Three-index conditions on a few orbitals: silicon tetrachloride (SiCl₄), (8e, 8o)

The model geometry is Td, with these bond lengths in Å: each Si–Cl 2.01. H is the Coulomb Hamiltonian of 8 electrons in the 8 natural orbitals of a ¹A₁ CASSCF/cc-pVDZ solution, with 37 inner orbitals (15 a₁, 4 a₂, 9 b₁, 9 b₂) kept full. This finite model is defined by its integrals in double precision, and its lower bounds say nothing about the continuum.

Orbitals (C2v labels; main atomic weights; outer means beyond the valence shells):
1 (a₁): σ(Si–Cl); Cl 3p 61%, Si 3s 32%
2 (a₁): σ(Si–Cl); Cl 3p 80%, Si 3p 16%
3 (b₁): σ(Si–Cl1, Si–Cl2); Cl1/Cl2 3p 80%, Si 3p 16%
4 (b₂): σ(Si–Cl3, Si–Cl4); Cl3/Cl4 3p 80%, Si 3p 16%
5 (a₁): σ*(Si–Cl); Si 3s 47%, Cl 3p 37%, non-valence 10%
6 (a₁), 7 (b₁), 8 (b₂): partly outer

The determinant Φ with occupations |22220000⟩ lies at −2127.1475 hartree. E is H's lowest singlet eigenvalue, in millihartree (mEh) from there, and −E will be called the correlation energy. On which orbitals must T1 and T2′ be imposed to mend the DQG lower bound?

Energy bounds are rounded outwards (lower ones down, upper ones up). The gaps and percentages that follow come from the printed numbers.

⟨H⟩ is linear in the one- and two-electron density matrices (the moments), so its minimum under conditions that every state obeys is a lower bound, here certified in interval arithmetic. The minimizing moments are called the optimum. With annihilators a, occupations n = a†a and their total N, ⟨B†B⟩ ≥ 0 for any linear combination B of monomials aa (D), a†a† (Q) or a†a (G). For aaa (T1) or a†aa (T2), the three-electron terms cancel in ⟨B†B + BB†⟩ ≥ 0. T2′ is ⟨B†B + CC†⟩ ≥ 0, where C is of type a†aa and B adds single annihilators to it. The moments are spin-invariant, and obey the sum rules ⟨X(N − 8)⟩ = ⟨XS_z⟩ = 0 for X = 1 or a†a.

Full CI (492 ¹A₁ functions) gives a state Ψ with the leading weights |22220000⟩ 0.970, |12211001⟩ 0.0028, |11221100⟩ 0.0028, |12121010⟩ 0.0028, |21120110⟩ 0.0018, |21210101⟩ 0.0018 and occupations 1.985, 1.985, 1.985, 1.985, 0.023, 0.013, 0.013, 0.013. Ψ proves E ≤ −42.4186 and is numerically exact, so a lower bound's gap to that is its own slack. DQG gives E ≥ −44.98 in 0.2 s, a gap of 2.5614 mEh, or 6.0% of the correlation energy.

Restricted to k orbitals, T1 and T2′ are matrices with one row for each operator, or k(2k² − k + 1) spin-adapted rows. The DQG optimum, with (uncertified) occupations 1.984, 1.984, 1.984, 1.984, 0.024, 0.014, 0.014, 0.014, violates them by over 10⁻⁵ on 4 of the 28 pairs, 24 of the 56 triples and 52 of the 70 quadruples of orbitals. An eigenvalue is the least value of a condition's mean square over B with coefficients of norm 1. Each line below adds the conditions on one of the most violated sets to DQG, or on all sets of a size at once, as separate matrices.
orbitals | rows | lowest eigenvalue | E ≥ | DQG gap closed
{1,5} | 14 | −0.0016 | −44.85 | 5.1%
{1,7} | 14 | −0.00097 | −44.98 | 0%
{1,5,7} | 48 | −0.0019 | −44.82 | 6.2%
{1,5,8} | 48 | −0.0019 | −44.82 | 6.2%
{1,5,6} | 48 | −0.0019 | −44.83 | 5.9%
{1,3,5,7} | 116 | −0.0025 | −44.76 | 8.6%
{1,4,5,8} | 116 | −0.0025 | −44.76 | 8.6%
{1,2,5,6} | 116 | −0.0024 | −44.77 | 8.2%
{1,5,6,7} | 116 | −0.0023 | −44.74 | 9.4%
all pairs | 392 | – | −44.85 | 5.1%
all triples | 2688 | – | −44.79 | 7.4%
all quadruples | 8120 | – | −44.44 | 21%

Now grow the best of those quadruples, 1 [σ(Si–Cl)], 5 [σ*(Si–Cl)] and 6, 7 [partly outer], by adding each time the orbital that exposes the lowest eigenvalue. The DQG optimum violates T2′ on the set. For B = a†₁↓a₅↑a₁↑ (braces are anticommutators), {B†, B} = n₁↑(1−n₁↓)n₅↑ + (1−n₁↑)n₁↓(1−n₅↑) = n₁↓ − n₁↑n₁↓ + n₁↑n₅↑ − n₁↓n₅↑ has the mean 0.0030 in Ψ, but −0.0015 in that optimum. With 116 rows on {1,5,6,7} (0.3 s), E ≥ −44.74: 9.4% of the DQG gap is closed.

Adding orbital 2, 3, 4 or 8 would expose an eigenvalue of −0.0015, −0.0016, −0.00062 or −0.0011, so 3 [σ(Si–Cl1, Si–Cl2)] is next. The previous optimum violates T1 on the enlarged set. Take B₁ = a₇↑a₆↑a₃↑ and B₂ = a₇↑a₅↑a₃↑.
rounded mean of | Ψ | optimum
{B₁†, B₁} = n₃↑n₆↑n₇↑ + (1−n₃↑)(1−n₆↑)(1−n₇↑) = 1 − n₃↑ − n₆↑ − n₇↑ + n₃↑n₆↑ + n₃↑n₇↑ + n₆↑n₇↑ | 0.00227 | 0.00266
{B₂†, B₂} = n₃↑n₅↑n₇↑ + (1−n₃↑)(1−n₅↑)(1−n₇↑) | 0.00103 | 0.00056
{B₁†, B₂} = [n₃↑n₇↑ − (1−n₃↑)(1−n₇↑)]a†₆↑a₅↑ = −(1 − n₃↑ − n₇↑)a†₆↑a₅↑ | −0.00152 | −0.00146
In the last column the cross term's size exceeds the Cauchy–Schwarz limit √(0.00266×0.00056) = 0.00122. For B = B₁ + 2B₂, ⟨B†B + BB†⟩ = 0.00266 + 4×0.00056 − 4×0.00146 = −0.00094, against 0.00031 in Ψ.
The previous optimum violates T2′ on the enlarged set. Take B₁ = a†₁↓a₇↑a₃↑ and B₂ = a†₁↓a₅↑a₁↑.
rounded mean of | Ψ | optimum
{B₁†, B₁} = (1−n₁↓)n₃↑n₇↑ + n₁↓(1−n₃↑)(1−n₇↑) = n₁↓ − n₁↓n₃↑ − n₁↓n₇↑ + n₃↑n₇↑ | 0.0033 | 0.0036
{B₂†, B₂} = n₁↑(1−n₁↓)n₅↑ + (1−n₁↑)n₁↓(1−n₅↑) | 0.0030 | 0.0001
{B₁†, B₂} = [(1−n₁↓) + n₁↓]a†₃↑a†₇↑a₅↑a₁↑ = a†₃↑a†₇↑a₅↑a₁↑ | 0.0015 | 0.0016
In the last column the cross term's size exceeds the Cauchy–Schwarz limit √(0.0036×0.0001) = 0.0006. For B = B₁ − 2B₂, ⟨B†B + BB†⟩ = 0.0036 + 4×0.0001 − 4×0.0016 = −0.0024, against 0.0093 in Ψ. With 230 rows on {1,3,5,6,7} (0.5 s), E ≥ −44.47: 20% of the DQG gap is closed.

Adding orbital 2, 4 or 8 would expose an eigenvalue of −0.0022, −0.00036 or −0.00064, so 2 [σ(Si–Cl)] is next. The previous optimum violates T1 on the enlarged set. Take B₁ = a₅↑a₃↑a₂↑, B₂ = a₇↑a₂↑a₁↑ and B₃ = a₆↑a₃↑a₂↑.
rounded mean of | Ψ | optimum
{B₁†, B₁} = n₂↑n₃↑n₅↑ + (1−n₂↑)(1−n₃↑)(1−n₅↑) = 1 − n₂↑ − n₃↑ − n₅↑ + n₂↑n₃↑ + n₂↑n₅↑ + n₃↑n₅↑ | 0.00650 | 0.00572
{B₂†, B₂} = n₁↑n₂↑n₇↑ + (1−n₁↑)(1−n₂↑)(1−n₇↑) | 0.00416 | 0.00537
{B₃†, B₃} = n₂↑n₃↑n₆↑ + (1−n₂↑)(1−n₃↑)(1−n₆↑) | 0.00202 | 0.00110
{B₁†, B₂} = −[n₂↑ + (1−n₂↑)]a†₃↑a†₅↑a₇↑a₁↑ = −a†₃↑a†₅↑a₇↑a₁↑ | −0.00362 | −0.00343
{B₁†, B₃} = [n₂↑n₃↑ − (1−n₂↑)(1−n₃↑)]a†₅↑a₆↑ = −(1 − n₂↑ − n₃↑)a†₅↑a₆↑ | −0.00152 | −0.00159
{B₂†, B₃} = −[n₂↑ + (1−n₂↑)]a†₁↑a†₇↑a₆↑a₃↑ = −a†₁↑a†₇↑a₆↑a₃↑ | −0.00099 | −0.00093
For B = B₁ + B₂ + 2B₃, the last column gives ⟨B†B + BB†⟩ = 0.00572 + 0.00537 + 4×0.00110 − 2×0.00343 − 4×0.00159 − 4×0.00093 = −0.00145, against 0.00146 in Ψ.
The previous optimum violates T2′ on the enlarged set. Take B₁ = a†₁↓a₇↑a₃↑, B₂ = a†₁↓a₆↑a₂↑ and B₃ = a†₁↓a₅↑a₁↑.
rounded mean of | Ψ | optimum
{B₁†, B₁} = (1−n₁↓)n₃↑n₇↑ + n₁↓(1−n₃↑)(1−n₇↑) = n₁↓ − n₁↓n₃↑ − n₁↓n₇↑ + n₃↑n₇↑ | 0.00328 | 0.00393
{B₂†, B₂} = (1−n₁↓)n₂↑n₆↑ + n₁↓(1−n₂↑)(1−n₆↑) | 0.00430 | 0.00345
{B₃†, B₃} = n₁↑(1−n₁↓)n₅↑ + (1−n₁↑)n₁↓(1−n₅↑) | 0.00302 | 0.00078
{B₁†, B₂} = [(1−n₁↓) + n₁↓]a†₃↑a†₇↑a₆↑a₂↑ = a†₃↑a†₇↑a₆↑a₂↑ | −0.00103 | −0.00068
{B₁†, B₃} = [(1−n₁↓) + n₁↓]a†₃↑a†₇↑a₅↑a₁↑ = a†₃↑a†₇↑a₅↑a₁↑ | 0.00146 | 0.00134
{B₂†, B₃} = [(1−n₁↓) + n₁↓]a†₂↑a†₆↑a₅↑a₁↑ = a†₂↑a†₆↑a₅↑a₁↑ | 0.00146 | 0.00149
For B = B₁ + B₂ − 2B₃, the last column gives ⟨B†B + BB†⟩ = 0.00393 + 0.00345 + 4×0.00078 − 2×0.00068 − 4×0.00134 − 4×0.00149 = −0.00218, against 0.00592 in Ψ. With 402 rows on {1,2,3,5,6,7} (1.4 s), E ≥ −43.415: 61% of the DQG gap is closed.

Adding orbital 4 or 8 would expose an eigenvalue of −0.0011 or −0.00094, so 4 [σ(Si–Cl3, Si–Cl4)] is next. The previous optimum violates T1 on the enlarged set. Take B₁ = a₅↑a₄↑a₁↑, B₂ = a₆↑a₄↑a₂↑ and B₃ = a₇↑a₄↑a₃↑.
rounded mean of | Ψ | optimum
{B₁†, B₁} = n₁↑n₄↑n₅↑ + (1−n₁↑)(1−n₄↑)(1−n₅↑) = 1 − n₁↑ − n₄↑ − n₅↑ + n₁↑n₄↑ + n₁↑n₅↑ + n₄↑n₅↑ | 0.00452 | 0.00541
{B₂†, B₂} = n₂↑n₄↑n₆↑ + (1−n₂↑)(1−n₄↑)(1−n₆↑) | 0.00202 | 0.00223
{B₃†, B₃} = n₃↑n₄↑n₇↑ + (1−n₃↑)(1−n₄↑)(1−n₇↑) | 0.00202 | 0.00113
{B₁†, B₂} = [n₄↑ + (1−n₄↑)]a†₁↑a†₅↑a₆↑a₂↑ = a†₁↑a†₅↑a₆↑a₂↑ | 0.00146 | 0.00155
{B₁†, B₃} = [n₄↑ + (1−n₄↑)]a†₁↑a†₅↑a₇↑a₃↑ = a†₁↑a†₅↑a₇↑a₃↑ | 0.00146 | 0.00139
{B₂†, B₃} = [n₄↑ + (1−n₄↑)]a†₂↑a†₆↑a₇↑a₃↑ = a†₂↑a†₆↑a₇↑a₃↑ | −0.00103 | −0.00100
For B = B₁ − 2B₂ − 3B₃, the last column gives ⟨B†B + BB†⟩ = 0.00541 + 4×0.00223 + 9×0.00113 − 4×0.00155 − 6×0.00139 − 12×0.00100 = −0.00204, against 0.00382 in Ψ.
The previous optimum violates T2′ on the enlarged set. Take B₁ = a†₅↓a₆↑a₄↑, B₂ = a†₁↓a₄↑a₂↑, B₃ = a†₄↓a₂↑a₁↑ and B₄ = a†₂↓a₄↑a₂↑, with {B₁†, B₃} = 0.
rounded mean of | Ψ | optimum
{B₁†, B₁} = n₄↑(1−n₅↓)n₆↑ + (1−n₄↑)n₅↓(1−n₆↑) = n₅↓ − n₄↑n₅↓ + n₄↑n₆↑ − n₅↓n₆↑ | 0.00589 | 0.00607
{B₂†, B₂} = (1−n₁↓)n₂↑n₄↑ + n₁↓(1−n₂↑)(1−n₄↑) | 0.00431 | 0.00415
{B₃†, B₃} = n₁↑n₂↑(1−n₄↓) + (1−n₁↑)(1−n₂↑)n₄↓ | 0.00438 | 0.00399
{B₄†, B₄} = n₂↑(1−n₂↓)n₄↑ + (1−n₂↑)n₂↓(1−n₄↑) | 0.00366 | 0.00352
{B₁†, B₂} = −[n₄↑ + (1−n₄↑)]a†₁↓a†₆↑a₅↓a₂↑ = −a†₁↓a†₆↑a₅↓a₂↑ | −0.00188 | −0.00184
{B₁†, B₄} = −[n₄↑ + (1−n₄↑)]a†₂↓a†₆↑a₅↓a₂↑ = −a†₂↓a†₆↑a₅↓a₂↑ | 0.00000 | 0.00015
{B₂†, B₃} = [n₂↑ + (1−n₂↑)]a†₄↑a†₄↓a₁↓a₁↑ = a†₄↑a†₄↓a₁↓a₁↑ | 0.00216 | 0.00317
{B₂†, B₄} = −[n₂↑n₄↑ − (1−n₂↑)(1−n₄↑)]a†₂↓a₁↓ = (1 − n₂↑ − n₄↑)a†₂↓a₁↓ | −0.00151 | −0.00136
{B₃†, B₄} = [n₂↑ + (1−n₂↑)]a†₁↑a†₂↓a₄↓a₄↑ = a†₁↑a†₂↓a₄↓a₄↑ | 0.00151 | 0.00108
For B = B₁ + 3B₂ − 3B₃ + 2B₄, the last column gives ⟨B†B + BB†⟩ = 0.00607 + 9×0.00415 + 9×0.00399 + 4×0.00352 − 6×0.00184 + 4×0.00015 − 18×0.00317 − 12×0.00136 − 12×0.00108 = −0.00337, against 0.01234 in Ψ. With 644 rows on {1,2,3,4,5,6,7} (2.0 s), E ≥ −43.218: 69% of the DQG gap is closed.

Orbital 8 [partly outer] comes last. With 968 rows on {1,2,3,4,5,6,7,8} (3.9 s), E ≥ −42.4442: 99.0% of the DQG gap is closed, and 0.0256 mEh (0.060% of the correlation energy) is left.

Leaving one orbital out loses part of the full gain, from DQG to T1 and T2′ on all orbitals:
orbital | occupation in Ψ | E ≥ | share of the full gain lost
1 [σ(Si–Cl)] | 1.985 | −43.579 | 45%
2 [σ(Si–Cl)] | 1.985 | −43.780 | 53%
3 [σ(Si–Cl1, Si–Cl2)] | 1.985 | −43.219 | 31%
4 [σ(Si–Cl3, Si–Cl4)] | 1.985 | −43.219 | 31%
5 [σ*(Si–Cl)] | 0.023 | −43.589 | 45%
6 [partly outer] | 0.013 | −43.758 | 52%
7 [partly outer] | 0.013 | −43.218 | 31%
8 [partly outer] | 0.013 | −43.218 | 31%

So 6 of the 8 orbitals, with 42% of the rows, bring 62% of what all 8 gain.